Contact forces on a line: energy bounds for AAAABBB with masses 1 : 2

Particles on a continuous line, at zero total momentum, have H = Σpᵢ²/2mᵢ − Σgᵢⱼ δ(xᵢ − xⱼ), with ħ = 1, masses m_A = 1 and m_B = 2, and couplings g_AA = 2, g_AB = 2 and g_BB = −1. Like particles are bosons. Bound the bottom E of the spectrum of AAAABBB, and test its stability.

Bounds given as decimals are rounded outwards (lower ones down, upper ones up), and decimal values of ε down. Percentages come from the printed numbers.

Pairs. If the kinetic energy is shared out as Σaᵢⱼpᵢⱼ², with pᵢⱼ conjugate to xᵢ − xⱼ, each attractive pair contributes at least −g²/4a. With μ the reduced mass, the naive a = 1/(12μ) drops the pairs' overall motion, and Hall and Post's a = (mᵢ + mⱼ)/(2μΣm) does not. Their optimized version also mixes spectators' momenta into each pᵢⱼ (particles are numbered alphabetically). Percentages are gaps to the best upper bound, relative to its size.
The attractive pairs AA and AB get a = (1/6, 1/8) and E ≥ 6 × (−6) + 12 × (−8) = −132 (188%), or a = (1/5, 9/40) and E ≥ 6 × (−5) + 12 × (−40/9) = −250/3 (82%). With p₁₂ = (p₁ − p₂)/2 and p₁₅ = (p₁ − p₅)/2 − (3/59)(p₂ + p₃ + p₄) − (1/118)(p₆ + p₇), the shares can be a = (0.26473, 0.25844), rounded down, and E ≥ −69.10 (51%).

Orderings. Cut space into the orderings of the particles, and split each contact's g into shares y and y′ for the two orderings that meet there. In one ordering, give the particles numbers u that step up by y from left to right. Completing the squares |∂ᵢΨ + 2mᵢuᵢΨ|², with Σmu shifted to 0, absorbs those shares and leaves the energy ε = −2[Σmu² − (Σmu)²/Σm], so E ≥ min ε. One choice is y = g/2. Another is Barta's, 2mᵢuᵢ = −∂ᵢ ln ψ for ψ = exp(−Σκᵢⱼ|xᵢ − xⱼ|) with κ = μg, and then ε is ψ's local energy. Mirror images are counted together.
Here κ = 1 (AA), 4/3 (AB) and −1 (BB).
ordering | ε for y = g/2 | 2mu from ψ | its ε
AAAABBB | −156/5 | −7, −5, −3, −1, 22/3, 16/3, 10/3 | −196/3
AAABABB | −271/5 | −7, −5, −3, 14/3, 5/3, 16/3, 10/3 | −524/9
AAABBAB | −721/20 | −7, −5, −3, 14/3, 8/3, 13/3, 10/3 | −548/9
AAABBBA | −84/5 | −7, −5, −3, 14/3, 8/3, 2/3, 7 | −220/3
AABAABB | −284/5 | −7, −5, 2, −1/3, 5/3, 16/3, 10/3 | −148/3
AABABAB | −381/5 | −7, −5, 2, −1/3, 8/3, 13/3, 10/3 | −52
AABABBA | −153/4 | −7, −5, 2, −1/3, 8/3, 2/3, 7 | −580/9
AABBAAB | −196/5 | −7, −5, 2, 0, 7/3, 13/3, 10/3 | −476/9
AABBABA | −161/5 | −7, −5, 2, 0, 7/3, 2/3, 7 | −196/3
AABBBAA | −12 | −7, −5, 2, 0, −2, 5, 7 | −76
ABAAABB | −63 | −7, −2/3, −7/3, −1/3, 5/3, 16/3, 10/3 | −116/3
ABAABAB | −416/5 | −7, −2/3, −7/3, −1/3, 8/3, 13/3, 10/3 | −124/3
ABAABBA | −861/20 | −7, −2/3, −7/3, −1/3, 8/3, 2/3, 7 | −484/9
ABABAAB | −409/5 | −7, −2/3, −7/3, 0, 7/3, 13/3, 10/3 | −380/9
ABABABA | −72 | −7, −2/3, −7/3, 0, 7/3, 2/3, 7 | −164/3
ABBAAAB | −1029/20 | −7, −2/3, −8/3, 1/3, 7/3, 13/3, 10/3 | −124/3
BAAAABB | −364/5 | −10/3, −13/3, −7/3, −1/3, 5/3, 16/3, 10/3 | −236/9
BAAABAB | −469/5 | −10/3, −13/3, −7/3, −1/3, 8/3, 13/3, 10/3 | −260/9
BAABAAB | −92 | −10/3, −13/3, −7/3, 0, 7/3, 13/3, 10/3 | −268/9
Halving is limited by BAAABAB, where u = (0, 1, 2, 3, 4, 5, 6) and E ≥ −2[143 − 31²/10] = −469/5 (105%). Barta's choice is limited by AABBBAA, and gives E ≥ −76 (66%).

Best shares. Maximizing min ε, with y + y′ ≥ g at each contact, is a convex problem, whose solution is rounded here. The last column compares its multipliers with the orderings' probabilities in the best one-term trial state, each rounded so that they add up to 1.
ordering | y | ε | probability
AAAABBB | 1, 1, 1, 1.7, −0.5, −0.5 | −47.00 | 0.043 / 0.031
AAABABB | 1, 1, 1.78, 0.3, 0.52, −0.5 | −47.02 | 0.051 / 0.038
AAABBAB | 1, 1, 1.94, −0.5, 1.48, −0.53 | −46.99 | 0.055 / 0.045
AAABBBA | 1, 1, 2.05, −0.5, −0.5, 2.53 | −46.94 | 0.053 / 0.039
AABAABB | 1, 1.93, 0.22, 1, 0.64, −0.5 | −47.11 | 0.056 / 0.049
AABABAB | 1, 2.04, 0.06, 0.65, 1.36, −0.5 | −46.75 | 0.061 / 0.058
AABABBA | 1, 2.12, −0.05, 0.85, −0.5, 2.5 | −47.05 | 0.062 / 0.050
AABBAAB | 1, 2.16, −0.5, 1.35, 1, −0.38 | −47.15 | 0.061 / 0.063
AABBABA | 1, 2.25, −0.5, 1.15, −0.32, 2.38 | −46.99 | 0.063 / 0.054
AABBBAA | 1, 2.32, −0.5, −0.5, 2.32, 1 | −47.06 | 0.028 / 0.023
ABAAABB | 2.12, 0.07, 1, 1, 0.74, −0.5 | −47.12 | 0.055 / 0.058
ABAABAB | 2.2, −0.04, 1, 0.8, 1.26, −0.45 | −46.95 | 0.062 / 0.068
ABAABBA | 2.26, −0.12, 1, 0.99, −0.5, 2.45 | −46.99 | 0.065 / 0.059
ABABAAB | 2.27, −0.16, 0.87, 1.2, 1, −0.34 | −47.01 | 0.064 / 0.075
ABABABA | 2.34, −0.25, 1.01, 1.01, −0.25, 2.34 | −47.15 | 0.034 / 0.032
ABBAAAB | 2.38, −0.5, 1.13, 1, 1, −0.26 | −46.93 | 0.059 / 0.068
BAAAABB | −0.12, 1, 1, 1, 0.85, −0.5 | −47.04 | 0.046 / 0.067
BAAABAB | −0.2, 1, 1, 0.94, 1.15, −0.38 | −46.81 | 0.054 / 0.080
BAABAAB | −0.27, 1, 1.06, 1.06, 1, −0.27 | −47.11 | 0.028 / 0.043
So E ≥ −47.15, and with six decimals in y, E ≥ −47.00 (2.7%, 0.2 s).

Upper bounds. The state exp(−Σ c × gap between neighbours) is continuous if each rate c depends only on the two groups that the gap separates, and an ordering then has weight Π1/c, as does its mirror image.
Barta's ψ has c = 7 (A|AAABBB), 10/3 (B|AAAABB), 12 (AA|AABBB), 23/3 (AB|AAABB), 26/3 (BB|AAAAB), 15 (AAA|ABBB), 10 (AAB|AABB), 31/3 (ABB|AAAB) and 16 (BBB|AAAA), and the weighted mean of its ε gives E ≤ −41.70. Rates (6.4, 5.5, 11, 9.3, 11, 14, 11, 12, 15) give −45.27, and a sum of six such terms gives −45.77 (7.9 s).

Result. The same method bounds the fragments, whose energies are the break-up thresholds. For the whole cluster, −47.00 ≤ E ≤ −45.77. The thresholds obey E(AAAABB) ≥ −35.23, E(AAABBB) ≥ −25.99, E(AAAAB) + E(BB) ≥ −22.67 and E(AAABB) + E(AB) ≥ −20.50, and the rest are no lower than the last, so AAAABBB is stable by at least 10.